Particular solutions in a notched hexagon

The vertices are A(0, 0), B(4, 0), C(3, 2), D(6, 2), E(5, 3) and F(0, 3), anticlockwise. Enclose the lowest eigenvalues of the continuum −∇² with hard walls.

Bounds are rounded outwards (lower ones down, upper ones up), and the relative error ε is rounded up.

In polar coordinates about a corner, with θ = 0 on the next side and continuous across the polygon, write [ν] = J_ν(1.43r) sin νθ. If ν is a multiple of 180°/angle, this vanishes on both adjacent sides. The sum u of the terms below solves −∇²u = 1.43²u exactly, and is fitted to be small on the walls. Every fit starts from an accurate finite-element estimate of the level.

corner | angle | terms | r, θ at (1.5, 1.5) | value there
A | 90° | 2.6[2] − 0.1[4] | 2.121, 45.0° | 1.2647
B | 63.43° | −2.45[2.838] | 2.915, 32.5° | −1.0742
C | 296.57° | 0.81[0.607] − 0.36[1.214] − 0.31[1.821] − 0.13[2.428] − 1.37[3.035] − 0.58[3.642] + 0.45[4.249] | 1.581, 198.4° | 0.6692
D | 45° | −0.33[4] | 4.528, 51.3° | 0.0396
E | 135° | 0.46[4/3] + 0.75[8/3] − 1.9[4] | 3.808, 23.2° | −0.7211
F | 90° | 1.69[2] + 0.86[4] | 2.121, 45.0° | 0.8221

side | u at its midpoint, corner by corner | proved bound on its size along the side
AB | −0.188 + 0.094 − 0.148 + 0.232 = −0.010 | 0.025
BC | −0.068 + 0.085 + 0.543 − 0.564 = −0.004 | 0.046
CD | −0.589 + 0.742 + 0.258 − 0.392 = 0.019 | 0.028
DE | 0.138 + 0.310 − 0.458 − 0.018 = −0.028 | 0.032
EF | −0.349 + 0.440 − 0.118 = −0.027 | 0.049
FA | −0.0458 + 0.2788 − 0.0242 − 0.2153 = −0.0065 | 0.017

On the disc of radius 1.5 about (1.5, 1.5), the angular mean of u is 1.000 J₀(1.43r), whose square integrates to 1.000²π×1.5²(J₀² + J₁²), with J₀ = 0.141 and J₁ = 0.563 at the rim. So ‖u‖ ≥ 1.54. Then ε = (wall maximum)√area/‖u‖ ≤ 0.049√12.5/1.54 ≤ 0.12, and Moler–Payne puts a level between 1.43²/(1 ± ε), in [1.82, 2.33]. It is λ₁, since finite elements prove λ₂ ≥ 4.68. Longer sums, with the wavenumber refitted, give:

terms | relative error ε | lower | upper | time
24 | 0.0099 | 2.012 | 2.053 | 0.3 s
32 | 0.0040 | 2.024 | 2.041 | 0.4 s
40 | 0.00099 | 2.0300 | 2.0342 | 0.5 s
48 | 0.00065 | 2.0307 | 2.0335 | 0.6 s

With one corner left out and all 40 terms placed at the others, ε is 0.76 without C (ν = 0.607), 0.0017 without F (ν = 2), 0.0015 without E (ν = 4/3), 0.0014 without D (ν = 4), 0.0013 without A (ν = 2) and 0.0012 without B (ν = 2.838).

Higher levels are enclosed in the same way, and numbered by finite-element bounds on their neighbours.

level | the one before ≤ | the next ≥ | ε, 48 terms | enclosure
2 | 2.04 | 5.22 | 0.0013 | 4.732 to 4.746
3 | 4.74 | 7.55 | 0.0017 | 5.283 to 5.302
4 | 5.30 | 8.97 | 0.0019 | 7.681 to 7.711